The bottom of a frustrated band on an infinite decorated chain of three sites per cell

The operator cᵢ† puts a particle on site i. H is the sum of h over all shifts of the site numbers by multiples of 3. Enclose the lowest one-particle energy E₀ for
  (a) h = (c₁†c₂ + c₁†c₃ + c₁†c₄ − c₁†c₅ + c₂†c₃ − c₂†c₄ + h.c.) − c₂†c₂ + 2c₃†c₃
  (b) h = (c₁†c₂ + 2c₁†c₃ + 2c₁†c₄ + 2c₁†c₅ + 2c₂†c₃ − 2c₂†c₄ + h.c.) + c₃†c₃
  (c) h = (−c₁†c₂ + c₁†c₃ + 2c₁†c₄ − c₁†c₅ + 2c₂†c₃ + c₂†c₄ + h.c.) + c₁†c₁ + c₂†c₂ + 2c₃†c₃
  (d) h = (−2c₁†c₂ + c₁†c₃ − 2c₁†c₄ + 2c₁†c₅ + 2c₂†c₃ − 2c₂†c₄ + h.c.) + 2c₁†c₁

Bounds, including intermediate ones, are rounded outwards (lower ones down, upper ones up). Percentages come from the rounded numbers as printed.

(a) For amplitudes that gain a phase z = exp(ik) per cell, H becomes
  [z + z⁻¹, 1 − z − z⁻¹, 1]
  [1 − z⁻¹ − z, −1, 1]
  [1, 1, 2]
Making every hopping negative can only lower E₀, as replacing ψ by |ψ| shows. The least ratio Hψ/ψ of any positive ψ is then a lower bound (Barta). With all hoppings negative and z = 1, (7, 6, 2) goes to (−34, −29, −9), so E₀ ≥ −34/7 ≥ −4.86.

With the true signs, and x = cos k in [−1, 1], the leading minors of H + 4.6 are
  2x + 4.6 ≥ 2.6, least at x = −1
  −4x² + 11.2x + 15.56 ≥ 0.36, least at x = −1
  −26.4x² + 67.92x + 96.496 ≥ 2.176, least at x = −1
The last is never negative and the others are positive, so by Sylvester's criterion E₀ ≥ −4.6. But det(H + 4.5) = −26x² + 65.5x + 89.875 is −1.625 at x = −1, so a level lies below −4.5.

Hence −4.6 ≤ E₀ ≤ −4.5, a gap of 2.1% of the upper bound's depth below the spectrum's mean (at 1/3). Numerically (uncertified) E₀ ≈ −4.5436, so the lower bound has 56% of the slack.

(b) Now H(z) is
  [2z + 2z⁻¹, 1 + 2z − 2z⁻¹, 2]
  [1 + 2z⁻¹ − 2z, 0, 2]
  [2, 2, 1]
With all hoppings negative and z = 1, (7, 5, 3) goes to (−59, −41, −21), so E₀ ≥ −59/7 ≥ −8.43.

With the true signs, the leading minors of H + 5.3 are
  4x + 5.3 ≥ 1.3, least at x = −1
  16x² + 21.2x + 11.09 ≥ 4.0675, least at x ≈ −0.663
  100.8x² + 117.56x + 35.467 ≥ 1.1903, least at x ≈ −0.583
So E₀ ≥ −5.3. But det(H + 5.2) = 99.2x² + 112.96x + 28.648 is −3.416 at x = −0.6, so a level lies below −5.2.

Hence −5.3 ≤ E₀ ≤ −5.2, a gap of 1.8% of the upper bound's depth below the spectrum's mean (at 1/3). Numerically E₀ ≈ −5.2752, so the upper bound has 75% of the slack.

(c) Now H(z) is
  [1 + 2z + 2z⁻¹, −1 − z + z⁻¹, 1]
  [−1 − z⁻¹ + z, 1, 2]
  [1, 2, 2]
With all hoppings negative and z = 1, (8, 5, 3) goes to (−42, −25, −12), so E₀ ≥ −21/4 = −5.25.

With the true signs, the leading minors of H + 3.7 are
  4x + 4.7 ≥ 0.7, least at x = −1
  4x² + 18.8x + 17.09 ≥ 2.29, least at x = −1
  22.8x² + 91.16x + 69.913 ≥ 1.553, least at x = −1
So E₀ ≥ −3.7. But det(H + 3.6) = 22.4x² + 87.04x + 63.496 is −1.144 at x = −1, so a level lies below −3.6.

Hence −3.7 ≤ E₀ ≤ −3.6, a gap of 2.0% of the upper bound's depth below the spectrum's mean (at 4/3). Numerically E₀ ≈ −3.6434, so the lower bound has 57% of the slack.

(d) Now H(z) is
  [2 − 2z − 2z⁻¹, −2 + 2z − 2z⁻¹, 1]
  [−2 + 2z⁻¹ − 2z, 0, 2]
  [1, 2, 0]
With all hoppings negative and z = 1, (8, 7, 3) goes to (−61, −54, −22), so E₀ ≥ −54/7 ≥ −7.72.

With the true signs, the leading minors of H + 4.8 are
  −4x + 6.8 ≥ 2.8, least at x = 1
  16x² − 19.2x + 12.64 ≥ 6.88, least at x = 0.6
  76.8x² − 76.16x + 20.672 ≥ 1.7906, least at x ≈ 0.496
So E₀ ≥ −4.8. But det(H + 4.7) = 75.2x² − 72.36x + 14.503 is −2.877 at x = 0.5, so a level lies below −4.7.

Hence −4.8 ≤ E₀ ≤ −4.7, a gap of 1.9% of the upper bound's depth below the spectrum's mean (at 2/3). Numerically E₀ ≈ −4.7625, so the upper bound has 63% of the slack.